Barta bounds for the 3sσ level of NC¹²⁺ at R = 1.5

An electron in ℝ³ has H = −½Δ − 7/r_A − 6/r_B in atomic units, with A and B fixed 1.5 apart. With ξ = (r_A+r_B)/1.5 and η = (r_B−r_A)/1.5, 3sσ is f(ξ)g(η), where f has 2 nodes and g has no node. We enclose its energy E without any integral.

Bounds are rounded outwards (lower ones down, upper ones up). Gaps come from the printed bounds.

For E = −(8/9)p², 2r_Ar_B(H−E) acts on fg as the sum of
X = −(ξ²−1)∂² − 2ξ∂ + p²(ξ²−1) − 19.5ξ and Y = −(1−η²)∂² + 2η∂ + p²(1−η²) − 1.5η.
X's third eigenvalue α and Y's lowest β grow with p and cancel at 3sσ, so α + β ≥ 0 at some p proves E ≥ −(8/9)p². Barta's inequality, applied between the nodes, keeps them within the ranges of Xf/f and Yg/g for trial functions with the right numbers of nodes. These ratios have poles unless Xf and Yg vanish at the nodes.

From below, take p = 2.4, t = (ξ−1)/(ξ+1) in [0,1), and f = (ξ+1)^(3.07) e^(−2.4ξ)h(t). Then Xf/f has the term (4.8×4.07 − 19.5)ξ ≥ 0.036, and the rest is −17.806 − 9.425t − [t(1−t)²h″ + (1 − 5.46t − 5.14t²)h′]/h. Put h = (t−0.078)(t−0.318)exp(∫v dt) with v ≈ 0.071 + 0.026t, which makes Xf vanish at 0.078 and 0.318. That makes the rest
−1.912 − 0.367t + 0.465t² + 0.005t³ − 0.002t⁴ − 0.0007t⁵,
whose turning and end values are −1.912 at t = 0, −1.984 at 0.39 and −1.812 at 1. Adding the ξ term's 0.036, α ≥ −1.95.
Put g = exp(∫v dη) with v = 0.85 + 1.17η. Then Yg/g = 5.76 − 1.5η − 5.76η² − (1−η²)(1.893 + 1.989η + 1.369η²) + 2η(0.85 + 1.17η)
= 3.868 − 1.789η − 2.896η² + 1.989η³ + 1.369η⁴,
whose turning and end values are 2.140 at η = −1, 4.108 at −0.26, 2.160 at 0.79 and 2.540 at 1. So β ≥ 2.14, α + β ≥ 0.19, and E ≥ −(8/9)(2.4)² ≥ −5.12. Here and below, coefficients are shown rounded, but each step and value uses the exact ones.

From above, take p = 2.36, and f = (ξ+1)^(3.13) e^(−2.36ξ)h(t). Then Xf/f has the term (4.72×4.13 − 19.5)ξ ≤ −0.0064, and the rest is −17.9036 − 9.7969t − [t(1−t)²h″ + (1 − 5.18t − 5.26t²)h′]/h. Put h = (t−0.081)(t−0.325)exp(∫v dt) with v ≈ 0.1159 − 0.0935t, which makes Xf vanish at 0.081 and 0.325. That makes the rest
−2.5969 + 0.5734t − 1.1486t² − 0.0898t³ + 0.0392t⁴ − 0.0087t⁵,
whose turning and end values are −2.5969 at t = 0, −2.5266 at 0.24 and −3.2315 at 1. Adding the ξ term's −0.0064, α ≤ −2.532.
Put g = exp(∫v dη) with v = 1.77 + 0.22η. Then Yg/g = 5.5696 − 1.5η − 5.5696η² − (1−η²)(3.3529 + 0.7788η + 0.0484η²) + 2η(1.77 + 0.22η)
= 2.2167 + 1.2612η − 1.8251η² + 0.7788η³ + 0.0484η⁴,
whose turning and end values are −1.6000 at η = −1, 2.4923 at 0.54, 2.4729 at 0.89 and 2.4800 at 1. So β ≤ 2.493, α + β ≤ −0.039, and E ≤ −(8/9)(2.36)² ≤ −4.950.

At p = 2.4, α's floor −1.95 becomes −5.03 with the node 0.078 at 0.068, −36.95 with the node 0.078 at 0.088, −25.04 with the node 0.318 at 0.308 and −3.46 with the node 0.318 at 0.328. At p = 2.4, β's floor 2.14 becomes 0.84 without the coefficient 0.85 and −0.20 without the coefficient 1.17. Without (ξ+1)^(3.07), Xf/f would fall like −14.7ξ and give no bound.

Tuning p, the nodes and the polynomials in the two exponents, of the listed degrees in t and η, gives these bounds on E. It starts from a fit to the finite-difference results below. The slack is how far the floors lie under α and β at the true p.
degrees | lower | upper | gap/(−E) | slack under α, β | time
2, 0 | −6.02 | −4.39 | 33% | 0.0003, 4 | 80 ms
2, 1 | −5.61 | −4.95 | 13% | 0.0003, 2 | 80 ms
3, 2 | −5.060 | −4.972 | 1.8% | 1×10⁻⁶, 0.3 | 80 ms
3, 3 | −4.995 | −4.978 | 0.34% | 1×10⁻⁶, 0.05 | 80 ms
4, 4 | −4.9854 | −4.9816 | 0.076% | <10⁻⁶, 0.01 | 80 ms
5, 6 | −4.9840 | −4.9826 | 0.028% | <10⁻⁶, 0.003 | 0.1 s
6, 8 | −4.98339 | −4.98314 | 0.0050% | <10⁻⁶, 0.0006 | 0.1 s

Finite differences, uncertified, give E ≈ −4.98326 and α = −β ≈ −2.453, with f vanishing at t ≈ 0.080 and 0.324. At degree 2, the best Yg/g touches its floor at −1.00 (weight 0.10) and 0.78 (weight 0.90), the weights being the Lagrange multipliers of the search for the highest floor. As a distribution these have ⟨η⟩ = 0.60 and ⟨η²⟩ = 0.65, against the true 0.70 and 0.60.